Raising a lower bound a few operators at a time: 8 electrons in 6 orbitals of formic anhydride with its O3–C4 bond stretched to 2.05 Å

Formic anhydride (C₂H₂O₃, SMILES O=COC=O, with its heavy atoms numbered from the left), with its O3–C4 bond stretched from 1.36 to 2.05 Å. It lies in the xy plane. Bond lengths in Å: C2–O3 1.36; C4–O5 1.18. We keep 8 electrons in 6 localized RHF/6-31G orbitals, and freeze the other 30. Filled in the mean field: 1 = σ(C2–O3), 2 = π(C4–O5), 3 = σ(O3–C4), 4 = pz(O3). Empty: 5 = σ*(O3–C4–O5), 6 = σ*(C2–O3).

Let a_p and b_p remove an up and a down electron from orbital p, and E_pq = a_p†a_q + b_p†b_q. Then H = Σ h_pq E_pq + ½ Σ (pq|rs) (E_pq E_rs − δ_qr E_ps) is defined by these rounded integrals, with h_pq = h_qp and (pq|rs) = (qp|rs) = (rs|pq). Any others are set to zero. That can drop small repulsion integrals, apart from their mean field, which we add to h. With that and the rounding, this H is only a model of the active space. Energies are in millihartree.
h11 = −4321, h22 = −2605, h33 = −4000, h44 = −3886, h55 = −2811, h66 = −2941, h12 = 29, h13 = −365, h15 = 164, h16 = 593, h23 = −25, h25 = −188, h26 = −13, h35 = −558, h36 = 170, h56 = −62
(11|11) = 777, (11|22) = 192, (11|33) = 539, (11|44) = 610, (11|55) = 349, (11|66) = 680, (22|22) = 687, (22|33) = 258, (22|44) = 195, (22|55) = 422, (22|66) = 179, (33|33) = 670, (33|44) = 580, (33|55) = 463, (33|66) = 482, (44|44) = 698, (44|55) = 372, (44|66) = 542, (55|55) = 529, (55|66) = 312, (66|66) = 663
(12|12) = 4, (13|13) = 46, (14|14) = 52, (15|15) = 31, (16|16) = 171, (23|23) = 12, (25|25) = 98, (34|34) = 46, (35|35) = 125, (36|36) = 25, (45|45) = 11, (46|46) = 25, (56|56) = 11
(11|12) = −22, (11|13) = 74, (11|15) = −68, (11|16) = −78, (11|23) = 23, (11|25) = 52, (11|26) = −2, (11|35) = 133, (11|36) = −36, (11|56) = 27, (22|12) = 9, (22|13) = −12, (22|15) = 33, (22|16) = −13, (22|23) = 5, (22|25) = −135, (22|26) = 9, (22|35) = −73, (22|56) = −4, (33|13) = 40, (33|15) = −10, (33|16) = −127, (33|23) = 14, (33|25) = 74, (33|35) = 128, (33|36) = −44, (33|56) = 10, (44|12) = −15, (44|13) = 40, (44|15) = −54, (44|16) = −142, (44|23) = 27, (44|25) = 57, (44|26) = 2, (44|35) = 155, (44|36) = −35, (44|56) = 28, (55|12) = 14, (55|13) = −15, (55|15) = 29, (55|16) = −69, (55|23) = −20, (55|25) = 46, (55|26) = 5, (55|35) = −32, (55|36) = −9, (55|56) = 9, (66|12) = −19, (66|13) = 66, (66|15) = −55, (66|16) = −19, (66|23) = 21, (66|25) = 43, (66|26) = −4, (66|35) = 119, (66|36) = −26, (66|56) = 17
(12|15) = 10, (12|16) = 2, (12|23) = −5, (12|25) = 5, (12|35) = −13, (12|56) = −3, (13|15) = 3, (13|16) = −4, (13|23) = 7, (13|25) = −4, (13|26) = −3, (13|35) = 27, (13|36) = −25, (13|56) = −10, (14|34) = 22, (14|46) = −23, (15|16) = 20, (15|23) = −12, (15|25) = 4, (15|26) = −2, (15|35) = −40, (15|36) = −5, (15|56) = −13, (16|23) = −11, (16|25) = −16, (16|26) = −7, (16|35) = −56, (16|36) = 28, (16|56) = −20, (23|25) = −20, (23|35) = 31, (23|36) = −4, (23|56) = 2, (24|34) = 4, (24|45) = 2, (25|26) = −3, (25|36) = −3, (25|56) = 4, (26|36) = 2, (26|56) = 2, (34|45) = 18, (34|46) = −12, (35|36) = −20, (35|56) = 9, (36|56) = 7

E₀ is the lowest energy of this finite-basis H for 8 electrons with total spin 0. ⟨H⟩ is linear in the moments γ_pq = ⟨E_pq⟩ and Γ(pq|rs) = ⟨E_pq E_rs⟩ − δ_qr γ_ps, the spin-free one- and two-electron reduced density matrices (RDMs). As H is real, we can take the state to be real, with γ_pq = γ_qp and Γ(pq|rs) = Γ(rs|pq) = Γ(qp|sr). Minimizing ⟨H⟩ over all values of the moments that meet a chosen set of necessary conditions is a semidefinite program, and gives a lower bound (the variational 2-RDM method, or bootstrap).

Our operators are the excitations E_pq, the triplet excitations M_pq = √6 b_p†a_q, the singlet pairs S_pq = b_q a_p + b_p a_q, the triplet pairs T_pq = √6 a_q a_p, the hole pairs S† and T†, and c_p = √2 a_p and c†. The square roots only clear fractions. Averaging a state over all directions of its spin leaves γ and Γ unchanged, so we always do so, for trial states too. Then γ and Γ determine the averages of our operators' products. Normal ordering gives
⟨E_pq†E_rs⟩ = δ_pr γ_qs + Γ(qp|rs)
⟨M_pq†M_rs⟩ = 3δ_pr γ_qs − Γ(qp|rs) − 2Γ(qs|rp)
⟨S_pq†S_rs⟩ = Γ(pr|qs) + Γ(ps|qr)

The N-representability conditions that we impose are:
- Sum rules, two for the number of electrons and one for the total spin: Σ γ_pp = 8, Σ_r Γ(pq|rr) = 7γ_pq and Σ_r Γ(pr|rq) = −2γ_pq.
- Box bounds: 0 ≤ γ_pp ≤ 2, 0 ≤ Γ(pp|qq) ≤ 4, and any other γ is within ±1 and Γ within ±2.
- ⟨A†A⟩ ≥ 0 for each single operator A above.
- The square O†O has ⟨O†O⟩ ≥ 0 for every real combination O of the operators in a chosen basis, so that their moment matrix ⟨A†B⟩ is positive semidefinite. It has a block for each type of operator, and the constant 1 counts as type E. Complete blocks give the P (S, T), Q (S†, T†) and G (E, M) conditions.

This H is small enough to diagonalize, so we do that first. To make a trial state, we take the main kets of the exact lowest state, and optimize and round their amplitudes. This trial state, which we don't normalize, gives an upper bound. In its kets, pq creates the singlet pair a_p†b_q† + a_q†b_p†, and pp creates a_p†b_p†.
ψ = 200|11 22 33 44⟩ − 24|11 22 44 55⟩ − 15|11 33 44 55⟩ − 14|22 33 44 66⟩ − 9|13 22 44 55⟩ − 7|11 22 35 44⟩ − 5|22 33 44 55⟩ + 4|16 22 35 44⟩ − 3|11 22 33 66⟩ + 2|11 22 44 56⟩ − 2|11 22 44 66⟩ + 2|11 23 44 55⟩ + 2|11 25 33 44⟩ + 2|15 22 33 44⟩ + 2|16 25 33 44⟩ − 2|22 33 44 56⟩ + 2|22 44 55 66⟩ − |13 22 44 56⟩ + |13 22 44 66⟩ + |16 22 44 55⟩ + |33 44 55 66⟩
Its energy is U ≈ −17662.606, and its correlation energy, counted from its first ket, is 47. The orbitals hold 1.98, 1.99, 1.96, 2.00, 0.05 and 0.01 electrons, each rounded separately. By the gap we mean U minus the lower bound, and by a gain or loss a rise or fall of the lower bound. We also solve with complete blocks beforehand, and use that bound and E₀ to judge our progress and decide when to stop.

We start from 51 operators, and add 10 by a quick search that, after each solve, takes the candidate with the highest estimated gain per operator. That gives this basis:
Complete blocks: S†, T, T†
Block E: E16, E35, E52, E53, E61
Block S: S16, S35, S55, S56, S66
The bound is then −17697.7.

At each step we look for single operators or small groups that would rule out the current minimizer, and shortlist them, mainly by cheap estimates that use ψ. We try each candidate by solving again, and keep the one that raises the bound most per operator. Those that we show or work through are picked afterwards: the winner, and a sample that favours large gains and violations. Choices are made before rounding, and ties or very near ties are broken arbitrarily. Gains, losses and computed bounds follow from the rounded gaps, so a very small gain or loss shows as zero. Moments, matrix entries, weights and other diagnostics are each rounded from unrounded values, so they can disagree in the last digits, or show as zero when small. Numbers are computed in floating point unless they are called proved. Proved bounds are rounded outwards, and the windows between them come from the printed numbers, as do percentages. By the minimizer we mean the optimal moments, taken near their analytic centre if they aren't unique.

In tables, O combines the new operators, and perhaps some already in the basis, so that its square has a negative average at the minimizer.

Steps 1 to 14, showing only what we keep:
step | gap | add | O | ⟨O†O⟩ | in ψ | gain
1 | 35.1 | S36 | S36 + 0.6 S55 | −0.13 | 0.046 | 4.4
2 | 30.7 | E36 | E36 − 0.9 E35 − 0.2 E53 + 0.1 E61 | −0.045 | 0.031 | 4.0
3 | 26.71 | S15 | S66 − 0.9 S15 | −0.49 | 0.062 | 3.89
4 | 22.82 | S11 | S66 + 0.1 S11 | −0.031 | 0.0051 | 2.42
5 | 20.40 | E51 | E35 − 0.7 E36 + 0.15 E53 − 0.1 E51 − 0.1 E61 | −0.014 | 0.017 | 1.37
6 | 19.03 | E33 | E16 − 0.6 E35 − 0.15 E53 + 0.14 E61 − 0.07 E33 − 0.06 E52 | −0.015 | 0.022 | 1.51
7 | 17.52 | E22 | E16 + 0.3 E22 − 0.3 E33 + 0.1 E61 − 0.06 E53 | −0.010 | 0.010 | 2.29
8 | 15.23 | S33 | S55 − 0.7 S35 + 0.4 S15 + 0.1 S33 | −0.030 | 0.044 | 1.53
9 | 13.70 | S22 | S55 − 0.4 S35 + 0.1 S22 + 0.1 S33 | −0.031 | 0.026 | 2.26
10 | 11.44 | S13 | S55 − 0.5 S66 − 0.1 S13 + 0.1 S22 + 0.1 S33 | −0.020 | 0.0073 | 1.76
11 | 9.68 | S26 | S26 + 0.7 S55 | −0.18 | 0.060 | 0.89
12 | 8.79 | E63 | E36 + 0.03 E63 − 0.02 E53 + 0.02 E61 | −0.0013 | 0.0021 | 0.55
13 | 8.24 | E32 | E16 − 0.5 E32 + 0.1 E61 − 0.05 E53 | −0.011 | 0.011 | 0.54
14 | 7.70 | S44 | S66 + 0.1 S11 + 0.05 S44 | −0.0062 | 0.0093 | 0.52

If a square averages to −v at the minimizer, forcing it up to zero should raise the bound by about kv²/2, where k is its stiffness. A new operator often gains more than that, since it allows other squares too. One extra solve gives the stiffness of every square: 1/k = gᵀ(∇²Φ)⁻¹g, where g is the gradient of that average with respect to the independent moments, and Φ = −μ Σ log det is the interior-point solver's barrier, summed over the blocks and scalar inequalities, at the central path's point with μ = gap/200.

Step 15. The gap is 7.18. We try 24 candidates, and show 6.
add | lowest eigenvector of the enlarged matrix | eigenvalue −v | eigenvector's square in ψ | k | kv²/2 | gain
E15 | 0.7 E15 − 0.5 E35 + 0.3 E16 + 0.3 E36 + … | −0.0057 | 0.0015 | 6200 | 0.10 | 0.24
E25 | 0.7 E25 − 0.6 E16 + 0.1 E35 + 0.09 E52 + … | −0.015 | 0.0025 | 1500 | 0.17 | 0.27
E26 | 0.8 E26 − 0.6 E16 − 0.2 E36 + 0.2 E35 + … | −0.0083 | 0.0031 | 3200 | 0.11 | 0.23
S12 | 0.9 S66 + 0.3 S56 + 0.1 S36 − 0.07 S12 + … | −0.010 | 0.012 | 2300 | 0.12 | 0.34
S23 | 0.8 S55 − 0.4 S35 + 0.3 S66 + 0.07 S23 + … | −0.0085 | 0.010 | 4500 | 0.16 | 0.43
S25 | 0.8 S66 + 0.5 S25 + 0.2 S35 − 0.1 S15 + … | −0.018 | 0.012 | 130 | 0.02 | 0.14
We keep S23, which takes a singlet pair from π(C4–O5) and σ(O3–C4).

The dual solution is a certificate: it writes ⟨H⟩ as the bound plus nonnegative terms, such as weighted squares. A term's slack is its value in ψ, so the slacks add up to the gap and show where the bound, or ψ, falls short. In a tight certificate, an operator's square can therefore have a large weight only if the operator nearly annihilates ψ. A certificate's split into squares isn't unique, so squares that we quote in different places can come from different splits.

Step 16. The gap is 6.75. We try 24 candidates, and show 9.
Slack in each block or other part of the certificate, leaving out any that rounds to zero: E 1.0, S 1.5, S† 3.0, T† 1.3.
Terms with most slack, taking at most one from each block: the square of S15† − 0.44 S11† + 0.38 S13† − 0.27 S35† + … with weight 101 has 1.3; the square of S55 − 0.53 S35 − 0.25 S56 + 0.21 S15 + … with weight 88 has 0.8.
The minimizer has Γ(16|26) = 0.07 (0.00 in ψ; coefficient −14 in ⟨H⟩, counting every term with this moment) and Γ(26|56) = −0.014 (0.000 in ψ; coefficient 4 in ⟨H⟩). For A = S66, B = S25, C = S11 and D = S12,
⟨A†A⟩ = 2Γ(66|66) = 0.035
⟨A†B⟩ = 2Γ(26|56) = −0.027, ⟨B†B⟩ = Γ(22|55) + Γ(25|52) = 0.047
⟨A†C⟩ = 2Γ(16|16) = −0.334, ⟨B†C⟩ = 2Γ(12|15) = 0.00, ⟨C†C⟩ = 2Γ(11|11) = 3.94
⟨A†D⟩ = 2Γ(16|26) = 0.146, ⟨B†D⟩ = Γ(12|25) + Γ(15|22) = 0.01, ⟨C†D⟩ = 2Γ(11|12) = −0.01, ⟨D†D⟩ = Γ(11|22) + Γ(12|21) = 1.97
So O = A + 0.4B + 0.1C − 0.1D has ⟨O†O⟩ = −0.017, against 0.031 in ψ.
Adding S12 and S25 would give the enlarged matrix the lowest eigenvalue −0.023, whose eigenvector's square has stiffness 160, which suggests a gain of 0.04. They gain 0.48, and separately they gain 0.41 and 0.05.
Other candidates:
add | eigenvector | −v | in ψ | k | kv²/2 | gain
E23 | 0.7 E16 + 0.4 E35 − 0.4 E23 + 0.2 E32 + … | −0.0011 | 0.0011 | 3900 | <0.01 | 0.04
E25 | 0.7 E25 − 0.7 E16 + 0.08 E52 − 0.08 E61 + … | −0.018 | 0.0014 | 1500 | 0.24 | 0.26
E56 | 0.9 E36 + 0.4 E56 − 0.3 E16 + 0.1 E35 + … | −0.0043 | 0.0033 | 7200 | 0.07 | 0.10
E62 | E16 − 0.1 E36 + 0.08 E22 − 0.04 E62 + … | −0.0027 | 0.0038 | 37000 | 0.13 | 0.40
M11, M35, M55 | 0.8 M55 − 0.5 M11 + 0.3 M35 | −0.011 | 0.010 | 890 | 0.05 | 0.10
M55, M66 | 0.8 M66 + 0.6 M55 | −0.0055 | 0.0093 | 1800 | 0.03 | 0.09
S12 | S66 + 0.3 S56 + 0.09 S36 − 0.08 S12 + … | −0.011 | 0.013 | 2300 | 0.14 | 0.41
S25 | 0.9 S66 + 0.4 S25 − 0.1 S15 + 0.1 S35 + … | −0.013 | 0.010 | 150 | 0.01 | 0.05
We keep S12, which takes a singlet pair from σ(C2–O3) and π(C4–O5).

Step 17. The gap is 6.34. We try 22 candidates, and show 8.
The minimizer has Γ(36|63) = −0.017 (−0.012 in ψ; coefficient 25 in ⟨H⟩) and Γ(13|36) = −0.007 (0.002 in ψ; coefficient −50 in ⟨H⟩). For A = E36, B = E31, C = E35 and D = E63,
⟨A†A⟩ = γ66 + Γ(36|63) = 0.0019
⟨A†B⟩ = γ16 + Γ(13|36) = −0.0089, ⟨B†B⟩ = γ11 + Γ(13|31) = 0.041
⟨A†C⟩ = γ56 + Γ(35|63) = −0.0064, ⟨B†C⟩ = γ15 + Γ(13|35) = 0.001, ⟨C†C⟩ = γ55 + Γ(35|53) = 0.04
⟨A†D⟩ = Γ(36|36) = −0.042, ⟨B†D⟩ = Γ(13|63) = 0.00, ⟨C†D⟩ = Γ(35|36) = 0.03, ⟨D†D⟩ = γ33 + Γ(36|63) = 1.94
So O = A + 0.2B + 0.1C + 0.02D has ⟨O†O⟩ = −0.0016, against 0.0016 in ψ.
Adding E31 would give eigenvalue −0.0021 and stiffness 9900, so we expect 0.02. It gains 0.04.
Other candidates:
add | eigenvector | −v | in ψ | k | kv²/2 | gain
1 | 0.8 E16 − 0.2 E35 − 0.2 E33 + 0.5 + … | −0.0020 | 0.0016 | 15000 | 0.03 | 0.06
E15 | 0.7 E15 − 0.5 E35 + 0.3 E16 + 0.3 E36 + … | −0.0085 | 0.0013 | 6500 | 0.23 | 0.51
E25 | 0.7 E25 − 0.7 E16 + 0.08 E52 − 0.07 E61 + … | −0.015 | 0.0014 | 1400 | 0.16 | 0.26
E55 | 0.8 E16 − 0.4 E35 + 0.3 E36 + 0.2 E55 + … | −0.0033 | 0.0035 | 4400 | 0.02 | 0.12
E56 | 0.8 E36 + 0.4 E56 − 0.3 E16 + 0.1 E35 + … | −0.0043 | 0.0036 | 7800 | 0.07 | 0.12
M11, M66 | 0.9 M66 + 0.5 M11 | −0.0058 | 0.0052 | 2800 | 0.05 | 0.06
S25 | 0.8 S66 + 0.4 S25 − 0.3 S55 + 0.2 S35 + … | −0.0094 | 0.010 | 220 | 0.01 | 0.07
We keep E15, which moves an electron from σ*(O3–C4–O5) to σ(C2–O3). Since E15 puts an electron into the nearly full σ(C2–O3), it nearly annihilates ψ, and its square averages to only 0.0066 there. The new certificate has E15 in the square of E35 − 0.59 E16 − 0.26 E15 + 0.16 E53 + …, with weight 187, and its cross terms with E15 supply −16 of the coefficient −80 of Γ(15|35) in ⟨H⟩.

Step 18. The gap is 5.83. We try 21 candidates, and show 6.
The minimizer has Γ(13|36) = −0.008 (0.002 in ψ; coefficient −50 in ⟨H⟩) and Γ(36|63) = −0.0155 (−0.0122 in ψ; coefficient 25 in ⟨H⟩). For A = E36 and B = E31,
⟨A†A⟩ = γ66 + Γ(36|63) = 0.0019
⟨A†B⟩ = γ16 + Γ(13|36) = −0.0128, ⟨B†B⟩ = γ11 + Γ(13|31) = 0.041
So O = A + 0.3B has ⟨O†O⟩ = −0.0021, against 0.0035 in ψ.
Adding E31 would give eigenvalue −0.0042 and stiffness 6200, so we expect 0.05. It gains 0.09.
Other candidates:
add | eigenvector | −v | in ψ | k | kv²/2 | gain
1 | 0.8 E16 − 0.2 E33 − 0.1 E35 + 0.5 + … | −0.0034 | 0.0016 | 13000 | 0.08 | 0.09
E25 | 0.7 E25 − 0.6 E16 + 0.08 E52 − 0.07 E61 + … | −0.012 | 0.0015 | 1800 | 0.13 | 0.32
E56 | 0.7 E36 + 0.5 E56 − 0.4 E16 − 0.06 E32 + … | −0.0055 | 0.0047 | 7400 | 0.11 | 0.16
M11, M22, M66 | 0.7 M66 − 0.6 M22 + 0.3 M11 | −0.016 | 0.0041 | 1200 | 0.15 | 0.31
S25 | 0.8 S66 + 0.4 S25 − 0.3 S55 + 0.2 S56 + … | −0.0080 | 0.0084 | 240 | 0.01 | 0.06
We keep E25, which moves an electron from σ*(O3–C4–O5) to π(C4–O5). To see why E25 and E52 go together, note that E25|11 33 44 55⟩ = E52|11 22 33 44⟩. These kets have amplitudes −15 and 200 in ψ, so they cancel in E25 + 0.075 E52. Its square averages to 0.0014 in ψ, against 0.012 for E25 alone. The new certificate has E25 in the square of E25 − 0.15 E16 + 0.11 E15 + 0.09 E52 + …, with weight 96, and its cross terms with E25 supply 17 of the coefficient 98 of Γ(25|25) in ⟨H⟩.

Step 19. The gap is 5.51. We try 21 candidates.
As a check, we then solve for each operator not yet in block E, with these gains: the constant → 0.13; E11 → 0.20; E12 → 0.03; E13 → 0.05; E14 → 0.00; E21 → 0.15; E23 → 0.25; E24 → 0.00; E26 → 0.21; E31 → 0.12; E34 → 0.00; E41 → 0.00; E42 → 0.00; E43 → 0.00; E44 → 0.09; E45 → 0.00; E46 → 0.00; E54 → 0.00; E55 → 0.28; E56 → 0.29; E62 → 0.11; E64 → 0.00; E65 → 0.11; E66 → 0.15.
And for each not yet in block S: S14 → 0.00; S24 → 0.00; S25 → 0.05; S34 → 0.00; S45 → 0.00; S46 → 0.00.
The best of these is also the best of our candidates. We keep E56, which moves an electron from σ*(C2–O3) to σ*(O3–C4–O5). Since E56 takes an electron from the nearly empty σ*(C2–O3), it nearly annihilates ψ, and its square averages to only 0.013 there. The new certificate has E56 in the square of E16 − 0.92 E36 − 0.46 E56 − 0.17 E25 + …, with weight 39, and its cross terms with E56 supply −36 of the coefficient −40 of Γ(16|65) in ⟨H⟩.

Step 20. The gap is 5.22. We try 19 candidates, and show 7.
The off-diagonal moments that lower the minimizer's energy most, relative to ψ, are Γ(16|16) = −0.166 (−0.138 in ψ; coefficient 171 in ⟨H⟩), γ25 = 0.030 (0.019 in ψ; coefficient −376 in ⟨H⟩) and Γ(22|25) = 0.033 (0.020 in ψ; coefficient −270 in ⟨H⟩).
The minimizer has Γ(16|32) = 0.011 (−0.001 in ψ; coefficient −22 in ⟨H⟩) and Γ(16|16) = −0.166 (−0.138 in ψ; coefficient 171 in ⟨H⟩). For A = E16, B = E23, C = E61 and D = E53,
⟨A†A⟩ = γ66 + Γ(16|61) = 0.0202
⟨A†B⟩ = Γ(16|32) = 0.0107, ⟨B†B⟩ = γ33 + Γ(23|32) = 0.017
⟨A†C⟩ = Γ(16|16) = −0.166, ⟨B†C⟩ = Γ(16|23) = 0.000, ⟨C†C⟩ = γ11 + Γ(16|61) = 1.98
⟨A†D⟩ = Γ(16|35) = 0.095, ⟨B†D⟩ = Γ(23|35) = −0.032, ⟨C†D⟩ = Γ(16|53) = −0.02, ⟨D†D⟩ = γ33 + Γ(35|53) = 1.94
So O = A − 0.6B + 0.1C − 0.06D has ⟨O†O⟩ = −0.0064, against 0.0072 in ψ.
Adding E23 would give eigenvalue −0.0093 and stiffness 4300, so we expect 0.19. It gains 0.21.
Other candidates:
add | eigenvector | −v | in ψ | k | kv²/2 | gain
1 | 0.6 E36 − 0.5 E16 − 0.3 E35 + 0.2 + … | −0.00032 | 0.0023 | 140000 | 0.01 | 0.02
E11 | 0.6 E36 + 0.5 E35 + 0.4 E56 + 0.2 E11 + … | −0.00084 | 0.0035 | 72000 | 0.03 | 0.07
E26 | 0.7 E26 − 0.6 E16 + 0.2 E35 − 0.2 E15 + … | −0.0083 | 0.0020 | 3100 | 0.11 | 0.23
M11, M66 | 0.9 M66 + 0.5 M11 | −0.0056 | 0.0051 | 3600 | 0.06 | 0.07
M22, M33, M66 | 0.8 M66 − 0.6 M22 − 0.3 M33 | −0.011 | 0.0071 | 1400 | 0.08 | 0.13
S25 | 0.9 S66 + 0.4 S25 + 0.1 S35 + 0.1 S56 + … | −0.014 | 0.011 | 130 | 0.01 | 0.04
We keep E26, which moves an electron from σ*(C2–O3) to π(C4–O5).

Step 21. The gap is 4.99. We try 19 candidates, and show 8.
Slack by part: E 1.0, S 1.5, S† 1.5, T† 1.0.
Terms with most slack: the square of S13† + 0.87 S15† − 0.52 S11† + 0.25 S33† + … with weight 70 has 0.8; the square of S56 + S36 − 0.8 S16 − 0.54 S55 + … with weight 33 has 0.7; the square of E16 − 0.4 E35 + 0.28 E36 + 0.15 E15 + … with weight 406 has 0.6.
The minimizer has Γ(16|32) = 0.010 (−0.001 in ψ; coefficient −22 in ⟨H⟩) and Γ(16|16) = −0.165 (−0.138 in ψ; coefficient 171 in ⟨H⟩). For A = E16, B = E23, C = E61 and D = E53,
⟨A†A⟩ = γ66 + Γ(16|61) = 0.0201
⟨A†B⟩ = Γ(16|32) = 0.0101, ⟨B†B⟩ = γ33 + Γ(23|32) = 0.017
⟨A†C⟩ = Γ(16|16) = −0.165, ⟨B†C⟩ = Γ(16|23) = 0.000, ⟨C†C⟩ = γ11 + Γ(16|61) = 1.98
⟨A†D⟩ = Γ(16|35) = 0.095, ⟨B†D⟩ = Γ(23|35) = −0.033, ⟨C†D⟩ = Γ(16|53) = −0.02, ⟨D†D⟩ = γ33 + Γ(35|53) = 1.94
So O = A − 0.5B + 0.1C − 0.06D has ⟨O†O⟩ = −0.0051, against 0.0061 in ψ.
Adding E23 would give eigenvalue −0.0084 and stiffness 4800, so we expect 0.17. It gains 0.18.
Other candidates:
add | eigenvector | −v | in ψ | k | kv²/2 | gain
E11 | 0.6 E36 + 0.5 E56 + 0.4 E35 + 0.2 E11 + … | −0.0017 | 0.0039 | 33000 | 0.05 | 0.10
E21 | 0.8 E36 + 0.5 E21 + 0.1 E16 + 0.1 E35 + … | −0.0051 | 0.0038 | 7700 | 0.10 | 0.17
E31 | 0.7 E56 + 0.5 E36 − 0.3 E31 − 0.3 E26 + … | −0.0033 | 0.0048 | 13000 | 0.07 | 0.14
E44 | 0.7 E16 − 0.5 E36 − 0.3 E56 − 0.2 E44 + … | −0.0013 | 0.0031 | 25000 | 0.02 | 0.05
E62 | 0.7 E16 − 0.5 E36 + 0.4 E25 − 0.014 E62 + … | −0.00035 | 0.0025 | 87000 | 0.01 | 0.04
M22, M33, M66 | 0.7 M66 − 0.6 M22 − 0.3 M33 | −0.010 | 0.0072 | 1300 | 0.07 | 0.08
S25 | 0.8 S66 + 0.4 S25 + 0.2 S56 + 0.2 S35 + … | −0.012 | 0.0088 | 160 | 0.01 | 0.05
We keep E23, which moves an electron from σ(O3–C4) to π(C4–O5).

Step 22. The gap is 4.81. We try 18 candidates, and show 10.
add | eigenvector | −v | in ψ | k | kv²/2 | gain
E11 | 0.6 E16 + 0.5 E26 − 0.4 E56 − 0.2 E11 + … | −0.0017 | 0.0032 | 16000 | 0.02 | 0.04
E13, E31, E65 | 0.6 E56 − 0.5 E26 + 0.4 E13 − 0.4 E31 + … | −0.0087 | 0.0049 | 2100 | 0.08 | 0.19
E21 | 0.7 E26 − 0.5 E21 + 0.3 E23 − 0.2 E32 + … | −0.0024 | 0.0027 | 5000 | 0.01 | 0.06
E31 | 0.6 E56 + 0.5 E36 − 0.4 E26 − 0.4 E31 + … | −0.0036 | 0.0042 | 7600 | 0.05 | 0.09
E31, E65 | 0.6 E56 − 0.6 E26 − 0.3 E31 + 0.3 E36 + … | −0.0056 | 0.0046 | 2900 | 0.05 | 0.13
E55 | 0.7 E35 + 0.5 E16 − 0.3 E26 − 0.1 E55 + … | −0.0014 | 0.0015 | 34000 | 0.03 | 0.14
M11, M22, M66 | 0.7 M66 − 0.6 M22 + 0.3 M11 | −0.013 | 0.0042 | 1300 | 0.11 | 0.12
M22, M44, M66 | 0.7 M22 − 0.6 M66 + 0.4 M44 | −0.014 | 0.0042 | 900 | 0.09 | 0.09
M22, M66 | 0.7 M66 − 0.7 M22 | −0.0092 | 0.0057 | 1100 | 0.05 | 0.06
S25 | 0.9 S66 + 0.3 S25 + 0.2 S56 + 0.2 S35 + … | −0.0071 | 0.0069 | 220 | 0.01 | 0.03
We keep E55, which counts the electrons in σ*(O3–C4–O5). The new certificate has E55 in the square of E35 − 0.33 E25 − 0.26 E15 + 0.13 E53 − 0.09 E55 + …, with weight 155, and its cross terms with E55 supply −31 of the coefficient −64 of Γ(35|55) in ⟨H⟩.

Step 23. The gap is 4.67. We try 17 candidates, and show 8.
add | eigenvector | −v | in ψ | k | kv²/2 | gain
1 | 0.5 E35 − 0.3 E26 − 0.3 E15 + 0.6 + … | −0.0011 | 0.00062 | 110000 | 0.07 | 0.24
E31 | 0.7 E56 + 0.5 E36 − 0.4 E31 − 0.3 E16 + … | −0.0032 | 0.0047 | 13000 | 0.07 | 0.11
E44 | 0.6 E16 − 0.5 E35 − 0.3 E44 + 0.3 E15 + … | −0.0014 | 0.0013 | 21000 | 0.02 | 0.20
E65 | 0.9 E26 + 0.2 E65 − 0.2 E56 − 0.2 E36 + … | −0.0022 | 0.0030 | 1600 | <0.01 | 0.04
E66 | 0.6 E35 − 0.5 E25 − 0.3 E15 + 0.2 E66 + … | −0.00083 | 0.0019 | 55000 | 0.02 | 0.06
M11, M22, M66 | 0.7 M66 − 0.6 M22 + 0.3 M11 | −0.013 | 0.0041 | 1400 | 0.12 | 0.12
M22, M66 | 0.7 M66 − 0.7 M22 | −0.010 | 0.0055 | 1300 | 0.07 | 0.07
S25 | 0.9 S66 + 0.4 S25 + 0.2 S56 − 0.2 S55 + … | −0.0085 | 0.0075 | 190 | 0.01 | 0.05
We keep the constant.

Step 24. The gap is 4.43. We try 34 candidates, and show 9.
(a) The minimizer has Γ(66|66) = 0.017 (0.010 in ψ) and Γ(26|62) = −0.0155 (−0.0130 in ψ; coefficient 0 in ⟨H⟩). For A = M66 and B = M22,
⟨A†A⟩ = 3γ66 − 3Γ(66|66) = 0
⟨A†B⟩ = −Γ(22|66) − 2Γ(26|62) = 0.0067, ⟨B†B⟩ = 3γ22 − 3Γ(22|22) = 0.001
So O = A − 0.9B has ⟨O†O⟩ = −0.011, against 0.010 in ψ.
Adding M22 and M66 would give eigenvalue −0.0063 and stiffness 1600, so we expect 0.03. They gain 0.03.
(b) The minimizer has Γ(13|56) = 0.020 (0.013 in ψ; coefficient −20 in ⟨H⟩) and Γ(56|65) = −0.007 (0.000 in ψ; coefficient 11 in ⟨H⟩). For A = E56, B = E31 and C = E55,
⟨A†A⟩ = γ66 + Γ(56|65) = 0.0100
⟨A†B⟩ = Γ(13|56) = 0.0200, ⟨B†B⟩ = γ11 + Γ(13|31) = 0.0391
⟨A†C⟩ = γ56 + Γ(55|56) = 0.000, ⟨B†C⟩ = Γ(13|55) = 0.025, ⟨C†C⟩ = γ55 + Γ(55|55) = 0.11
So O = A − 0.6B + 0.1C has ⟨O†O⟩ = −0.0018, against 0.010 in ψ.
Adding E31 would give eigenvalue −0.0029 and stiffness 13000, so we expect 0.05. It gains 0.11.
(c) The minimizer has Γ(26|56) = −0.0154 (0.000 in ψ; coefficient 4 in ⟨H⟩), Γ(16|16) = −0.164 (−0.138 in ψ; coefficient 171 in ⟨H⟩), Γ(11|11) = 1.97, Γ(12|15) = 0.002, Γ(22|55) = 0.093, Γ(25|52) = −0.045 and Γ(66|66) = 0.0167. For O = S66 + 0.5 S25 + 0.1 S11,
⟨O†O⟩ = 2Γ(66|66) + 0.25[Γ(22|55) + Γ(25|52)] + 0.02Γ(11|11) + 2Γ(26|56) + 0.4Γ(16|16) + 0.2Γ(12|15) = 0.0334 + 0.0120 + 0.0394 − 0.0308 − 0.0656 + 0.0004 = −0.0112, against 0.016 in ψ.
Adding S25 would give eigenvalue −0.016 and stiffness 82, so we expect 0.01. It gains 0.04.
Gains from other candidates: E13, E31 and E65 → 0.27; E21, E31 and E65 → 0.27; E44 → 0.10; E62 → 0.05; M11, M31 and M66 → 0.30; M25 and M52 → 0.02.
We keep E31, which moves an electron from σ(C2–O3) to σ(O3–C4).

Step 25. The gap is 4.32. We try 15 candidates, and show 8.
add | eigenvector | −v | in ψ | k | kv²/2 | gain
E13, E65 | 0.6 E26 − 0.5 E56 − 0.4 E13 + 0.4 E65 + … | −0.0081 | 0.0058 | 790 | 0.03 | 0.16
E21 | 0.7 E56 − 0.5 E21 − 0.3 E31 + 0.3 E23 + … | −0.0027 | 0.0049 | 13000 | 0.05 | 0.09
E44 | 0.8 E16 − 0.2 E44 − 0.2 E25 + 0.4 + … | −0.00039 | 0.0010 | 320000 | 0.02 | 0.14
E62 | 0.6 E16 − 0.5 E56 − 0.4 E36 − 0.015 E62 + … | −0.00040 | 0.0034 | 140000 | 0.01 | 0.04
E65 | 0.8 E26 − 0.4 E56 + 0.3 E65 + 0.2 E31 + … | −0.0050 | 0.0056 | 730 | 0.01 | 0.07
M11, M31, M66 | 0.8 M66 + 0.6 M11 + 0.2 M31 | −0.010 | 0.0013 | 7400 | 0.37 | 0.33
M11, M66 | 0.9 M66 + 0.5 M11 | −0.0063 | 0.0052 | 6700 | 0.13 | 0.12
S25 | 0.9 S66 + 0.5 S25 + 0.1 S16 + 0.09 S35 + … | −0.016 | 0.010 | 83 | 0.01 | 0.03
We keep E44, which counts the electrons in pz(O3). The new certificate has E44 in the square of E16 + 0.28 E35 − 0.23 E44 + 1.07 + …, with weight 329.

Step 26. The gap is 4.18. We try 32 candidates, and show 8.
(a) The minimizer has Γ(66|66) = 0.016 (0.010 in ψ). For A = M66, B = M11 and C = M31,
⟨A†A⟩ = 3γ66 − 3Γ(66|66) = 0.001
⟨A†B⟩ = −Γ(11|66) − 2Γ(16|61) = −0.011, ⟨B†B⟩ = 3γ11 − 3Γ(11|11) = 0.014
⟨A†C⟩ = −Γ(13|66) − 2Γ(16|63) = −0.006, ⟨B†C⟩ = −3Γ(11|13) = −0.027, ⟨C†C⟩ = 3γ11 − 2Γ(11|33) − Γ(13|31) = 0.09
So O = A + 0.8B + 0.3C has ⟨O†O⟩ = −0.016, against 0.0021 in ψ.
Adding M11, M31 and M66 would give eigenvalue −0.0093 and stiffness 7200, so we expect 0.31. They gain 0.30.
(b) The minimizer has Γ(22|25) = 0.030 (0.020 in ψ; coefficient −270 in ⟨H⟩). For A = M22 and B = M25,
⟨A†A⟩ = 3γ22 − 3Γ(22|22) = 0.00135
⟨A†B⟩ = 3γ25 − 3Γ(22|25) = −0.0082, ⟨B†B⟩ = 3γ55 − 2Γ(22|55) − Γ(25|52) = 0.036
So O = A + 0.2B has ⟨O†O⟩ = −0.00049, against 0.0019 in ψ.
Adding M22 and M25 would give eigenvalue −0.00048 and stiffness 7900, so we expect less than 0.01. They gain 0.00.
(c) The minimizer has Γ(26|56) = −0.0151 (0.000 in ψ; coefficient 4 in ⟨H⟩), Γ(16|16) = −0.164 (−0.138 in ψ; coefficient 171 in ⟨H⟩), Γ(11|11) = 1.97, Γ(12|15) = 0.002, Γ(22|55) = 0.092, Γ(25|52) = −0.044 and Γ(66|66) = 0.0162. For O = S66 + 0.5 S25 + 0.1 S11,
⟨O†O⟩ = 2Γ(66|66) + 0.25[Γ(22|55) + Γ(25|52)] + 0.02Γ(11|11) + 2Γ(26|56) + 0.4Γ(16|16) + 0.2Γ(12|15) = 0.0324 + 0.0120 + 0.0394 − 0.0302 − 0.0656 + 0.0004 = −0.0116, against 0.016 in ψ.
Adding S25 would give eigenvalue −0.016 and stiffness 84, so we expect 0.01. It gains 0.04.
Gains from other candidates: E13 → 0.05; E13, E21 and E65 → 0.25; E21 → 0.08; E62 → 0.05; E65 → 0.07.
We keep M11, M31 and M66.

Step 27. The gap is 3.88. We try 30 candidates, and show 9.
(a) The minimizer has Γ(13|56) = 0.019 (0.013 in ψ; coefficient −20 in ⟨H⟩) and Γ(56|65) = −0.006 (0.000 in ψ; coefficient 11 in ⟨H⟩). For A = E56, B = E31, C = E65 and D = E55,
⟨A†A⟩ = γ66 + Γ(56|65) = 0.01125
⟨A†B⟩ = Γ(13|56) = 0.01857, ⟨B†B⟩ = γ11 + Γ(13|31) = 0.04076
⟨A†C⟩ = Γ(56|56) = 0.00759, ⟨B†C⟩ = Γ(13|65) = −0.00283, ⟨C†C⟩ = γ55 + Γ(56|65) = 0.0535
⟨A†D⟩ = γ56 + Γ(55|56) = −0.00103, ⟨B†D⟩ = Γ(13|55) = 0.0242, ⟨C†D⟩ = Γ(55|56) = −0.0006, ⟨D†D⟩ = γ55 + Γ(55|55) = 0.112
So O = A − 0.54B − 0.17C + 0.12D has ⟨O†O⟩ = −0.00022, against 0.0092 in ψ.
Adding E65 would give eigenvalue −0.0015 and stiffness 9700, so we expect 0.01. It gains 0.15.
(b) For A = M33, B = M11 and C = M35,
⟨A†A⟩ = 3γ33 − 3Γ(33|33) = 0.0208
⟨A†B⟩ = −Γ(11|33) − 2Γ(13|31) = −0.0168, ⟨B†B⟩ = 3γ11 − 3Γ(11|11) = 0.0171
⟨A†C⟩ = 3γ35 − 3Γ(33|35) = 0.031, ⟨B†C⟩ = −Γ(11|35) − 2Γ(13|51) = 0.002, ⟨C†C⟩ = 3γ55 − 2Γ(33|55) − Γ(35|53) = 0.108
So O = A + 0.9B − 0.3C has ⟨O†O⟩ = −0.0055, against 0.010 in ψ.
Adding M33 and M35 would give eigenvalue −0.0070 and stiffness 3200, so we expect 0.08. They gain 0.11, and separately they gain 0.04 and 0.00.
Gains from other candidates: E13 → 0.04; E13, E21 and E65 → 0.29; M12 → 0.01; M15 → 0.02; M21 → 0.02; M33 → 0.04; S25 → 0.04.
We keep E65, which moves an electron from σ*(O3–C4–O5) to σ*(C2–O3).

At step 24 we also tried adding many operators at once and pruning them, but got no better small group. With 29 operators added, the bound is −17666.34 and the gap is 3.73. We stop here to keep the program small.

To judge what completing one block would gain, we can add up kv²/2 over the negative eigenvectors that it would have at the last minimizer:
block | lowest eigenvalue | Σ kv²/2 | gain
E | −0.0037 | 0.09 | 0.26
M | −0.033 | 0.68 | 1.34
S | −0.0034 | <0.01 | 0.04
Completing every block, which gives all of P, Q and G, would leave a gap of 2.140. Adding the T1 and T2 conditions as well, ⟨O†O + OO†⟩ ≥ 0 for every cubic O, would leave 0.630.

A cheaper search takes the candidate with the highest score per operator at each step, without trying the others. Let −v be the lowest eigenvalue that the candidate's block would have at the minimizer, and s the average in ψ of that eigenvector's square. To offset the factors √6, we divide the violations in blocks M, T and T† by 3 before comparing them. From the same start, each score picks up to 13 operators, and stops sooner if it finds no candidate that fits. These are its picks, and the gap after each:
By the violation v: S26 → 33.1; S36 → 28.88; S15 → 25.48; S11 → 23.74; E25 → 22.38; S25 → 22.07; E36 → 18.18; S33 → 16.91; S22 → 15.27; S13 → 13.44; E33 → 12.27; E22 → 10.12; E32 → 9.61.
By the relative violation v/(v + s): S26 → 33.1; S36 → 28.88; S15 → 25.48; E25 → 24.45; S11 → 22.38; S25 → 22.07; E36 → 18.18; E56 → 17.58; E26 → 17.37; E23 → 16.75; E32 → 16.56; E21 → 16.36; S33 → 15.17.
By their product v²/(v + s): S26 → 33.1; S36 → 28.88; S15 → 25.48; S11 → 23.74; E25 → 22.38; S25 → 22.07; E36 → 18.18; S13, S22 and S33 → 13.44; E26 → 13.18; E22 and E33 → 9.66.
By the estimate kv²/2, capped at gap × v/(v + s): S11 → 33.0; S22 → 30.0; S33 → 26.68; S26 → 25.17; S13 → 21.94; S15 → 20.13; E36 → 18.73; S36 → 13.91; E22 and E33 → 10.51; E51 → 8.79; E32 → 8.25; S44 → 7.76.
The search above left 7.70 after 13 operators.

The sum-of-squares certificate for the conditions that we chose, rounded to rational numbers and verified in exact arithmetic, proves E₀ ≥ −17666.34. These are some of its main squares:
weight | operator | slack
545 | E16 + 0.22 E36 − 0.12 E44 + 0.32 + … | 0.45
186 | E35 − 0.57 E55 − 0.56 E22 + 2.4 + … | 0.22
177 | S22† − 0.5 S25† + 0.08 S55† − 0.04 S35† + … | 0.10
73 | S33† + 0.82 S35† + 0.17 S23† − 0.12 S16† + … | 0.19
70 | S55 − 0.17 S35 + 0.14 S15 + 0.12 S33 + … | 0.23
41 | E55 + 0.96 E22 + 0.91 E33 − 4.86 + … | 0.14
Note that S22†|11 33 44 55⟩ = S55†|11 22 33 44⟩. These kets have amplitudes −15 and 200 in ψ, so they cancel in S22† + 0.075 S55†. Its square averages to 0.00001 in ψ, against 0.022 for S22† alone.

With the trial state, we have proved −17666.34 ≤ E₀ ≤ −17662.60, a window of 3.74, or 8.0% of ψ's correlation energy. Our earlier diagonalization gave E₀ ≈ −17663.22, so the lower bound is off by 3.12 and the upper by 0.62.